Building the Kantorovich potential of five electrons on 13 sites of a face-centred cubic lattice

A finite lattice model has five electrons, at most one per site. With coordinates in units of 1/√2, the sites are A (0,2,0), B (2,4,0), C (2,1,1), D (1,2,1), E (0,3,1), F (2,3,1), G (4,0,2), H (1,1,2), J (0,2,2), K (2,2,2), L (1,3,2), M (2,1,3), P (1,2,3). The softened Coulomb pair energy 200/√(r² + 1) is rounded to w = 141, 115, 100, 89, 82, 76, 71, 63, 60, 55, 53 at squared distances r² = 1, 2, 3, 4, 5, 6, 7, 9, 10, 12, 13. The mean occupations are ρ = A 0.3, B 0.2, C 0.2, D 0.3, E 0.5, F 0.2, G 0.2, H 0.5, J 0.6, K 0.3, L 0.5, M 0.5, P 0.7. A plan is a mixture of configurations (lists of occupied sites) with these means, and V is the least mean repulsion of any plan. No quantum state with these occupations has less.

The pair energies are
   B   C   D   E   F   G   H   J   K   L   M   P
A 89 100 141 141 100  55 100 115  89 100  71  82
B     82 100 100 141  55  71  76  89 100  63  71
C        141  89 115 100 141 100 141 100 115 100
D            141 141  71 141 141 141 141 100 115
E                115  53 100 141 100 141  76 100
F                     71 100 100 141 141  89 100
G                         82  60  89  63 100  71
H                            141 141 115 141 141
J                                115 141 100 141
K                                    141 141 141
L                                        100 141
M                                            141

Given any potential u on the sites, call a configuration's repulsion minus its sum of u its net energy. If c is the lowest of the 1287 net energies, averaging gives V ≥ c + Σ u_i ρ_i. Start from the Hartree potential Σ_{j≠i} w_ij ρ_j, rounded: u = A 470, B 401, C 527, D 602, E 499, F 533, G 344, H 555, J 539, K 590, L 557, M 484, P 516. The lowest is AFJKM, with c = 1061 − 470 − 533 − 539 − 590 − 484 = −1555, so V ≥ −1555 + 2591.7 = 1036.7.

If every lowest configuration has at most k electrons in a set S, but ρ(S) > k, raising u on S by δ gains δ(ρ(S) − k), until a fuller configuration ties. Each step scans many sets for an S with a large gain. It lists the configurations that are lowest, then one that ties with them soonest and its present net energy.
1. S = ELP has ρ = 1.7 but gets none from AFJKM. AFHLM has 1 there, at 1057 − 470 − 533 − 555 − 557 − 484 = −1542, so δ = 13. Now u = (470, 401, 527, 602, 512, 533, 344, 555, 539, 590, 570, 484, 529), c = −1555, V ≥ 1058.8.
2. S = HJMP has ρ = 2.3 but gets at most 2 from AFHLM, AFJKM, CEFHP, CEFJM, DEGKP. AFHJM has 3 there, at 1057 − 470 − 533 − 555 − 539 − 484 = −1524, so δ = 31. Now u = (470, 401, 527, 602, 512, 533, 344, 586, 570, 590, 570, 515, 560), c = −1617, V ≥ 1068.1.
3. S = ABDEGHJLP has ρ = 3.8 but gets at most 3 from AFHJM, AFHLM, AFJKM, CEFHP, CEFJM. DEGHP has 5 there, at 1015 − 602 − 512 − 344 − 586 − 560 = −1589, so δ = 28/2 = 14. Now u = (484, 415, 527, 616, 526, 533, 358, 600, 584, 590, 584, 515, 574), c = −1659, V ≥ 1079.3.
4. S = EJLP has ρ = 2.3 but gets at most 2 from AFHJM, AFHLM, CEFHP, DEGHP. CEFJP has 3 there, at 1101 − 527 − 526 − 533 − 584 − 574 = −1643, so δ = 16. Now u = (484, 415, 527, 616, 542, 533, 358, 600, 600, 590, 600, 515, 590), c = −1691, V ≥ 1084.1.
5. S = ABEGJKL has ρ = 2.6 but gets at most 2 from CEFHP, CEFJP, CEHLP, DEGHP. ACJLM has 3 there, at 1042 − 484 − 527 − 600 − 600 − 515 = −1684, so δ = 7. Now u = (491, 422, 527, 616, 549, 533, 365, 600, 607, 597, 607, 515, 590), c = −1705, V ≥ 1088.3.
6. S = MP has ρ = 1.2 but gets 1 from ACJLM, BDJLM, CEFJP, CEHLP, DEGHP. BDJMP has 2 there, at 1048 − 422 − 616 − 607 − 515 − 590 = −1702, so δ = 3. Now u = (491, 422, 527, 616, 549, 533, 365, 600, 607, 597, 607, 518, 593), c = −1708, V ≥ 1088.9.
7. S = FHKM has ρ = 1.5 but gets 1 from ACJLM, BDJLM, BDJMP, CEFJP, CEHLP, DEGHP. AJKLM has 2 there, at 1113 − 491 − 607 − 597 − 607 − 518 = −1707, so δ = 1. Now u = (491, 422, 527, 616, 549, 534, 365, 601, 607, 598, 607, 519, 593), c = −1709, V ≥ 1089.4.
8. S = DFHJKLP has ρ = 3.1 but gets at most 3 from ACJLM, AJKLM, BDJLM, BDJMP, BEHKP, CEFJP, CEHLP, DEGHP, EFGHP. AFHJP has 4 there, at 1120 − 491 − 534 − 601 − 607 − 593 = −1706, so δ = 3. Now u = (491, 422, 527, 619, 549, 537, 365, 604, 610, 601, 610, 519, 596), c = −1718, V ≥ 1089.7.
9. S = EHJM has ρ = 2.1 but gets at most 2 from AFHJP, AFHLP, AHJKL, AJKLM, BDJKP, BDJLM, BDJMP, BEHKP, CEFJP, CEHLP, DEGHP, EFGHP. BHJLM has 3 there, at 1048 − 422 − 604 − 610 − 610 − 519 = −1717, so δ = 1. Now u = (491, 422, 527, 619, 550, 537, 365, 605, 611, 601, 610, 520, 596), c = −1720, V ≥ 1089.8.

The lowest configurations can now be mixed into ρ, and such a plan attains the bound:
probability | configuration | repulsion | sum of u
0.3 | AJKLM | 115 + 89 + 100 + 71 + 115 + 141 + 100 + 141 + 141 + 100 = 1113 | 2833
0.2 | BDJMP | 100 + 76 + 63 + 71 + 141 + 100 + 115 + 100 + 141 + 141 = 1048 | 2768
0.2 | CEHLP | 89 + 141 + 100 + 100 + 100 + 141 + 100 + 115 + 141 + 141 = 1168 | 2888
0.1 | DEGHP | 141 + 71 + 141 + 115 + 53 + 100 + 100 + 82 + 71 + 141 = 1015 | 2735
0.1 | EFGHP | 115 + 53 + 100 + 100 + 71 + 100 + 100 + 82 + 71 + 141 = 933 | 2653
0.1 | EFHJP | 115 + 100 + 141 + 100 + 100 + 100 + 100 + 141 + 141 + 141 = 1179 | 2899
Hence V = 0.3·1113 + 0.2·1048 + 0.2·1168 + 0.1·1015 + 0.1·933 + 0.1·1179 = 1089.8, which is 205.85 below the mean field, Σ_{i<j} w_ij ρ_i ρ_j = 1295.65. Relative to that 205.85, the gap was 26% initially, 11% after step 2, 0.73% after step 5, 0.19% after step 7 and 0.049% after step 8.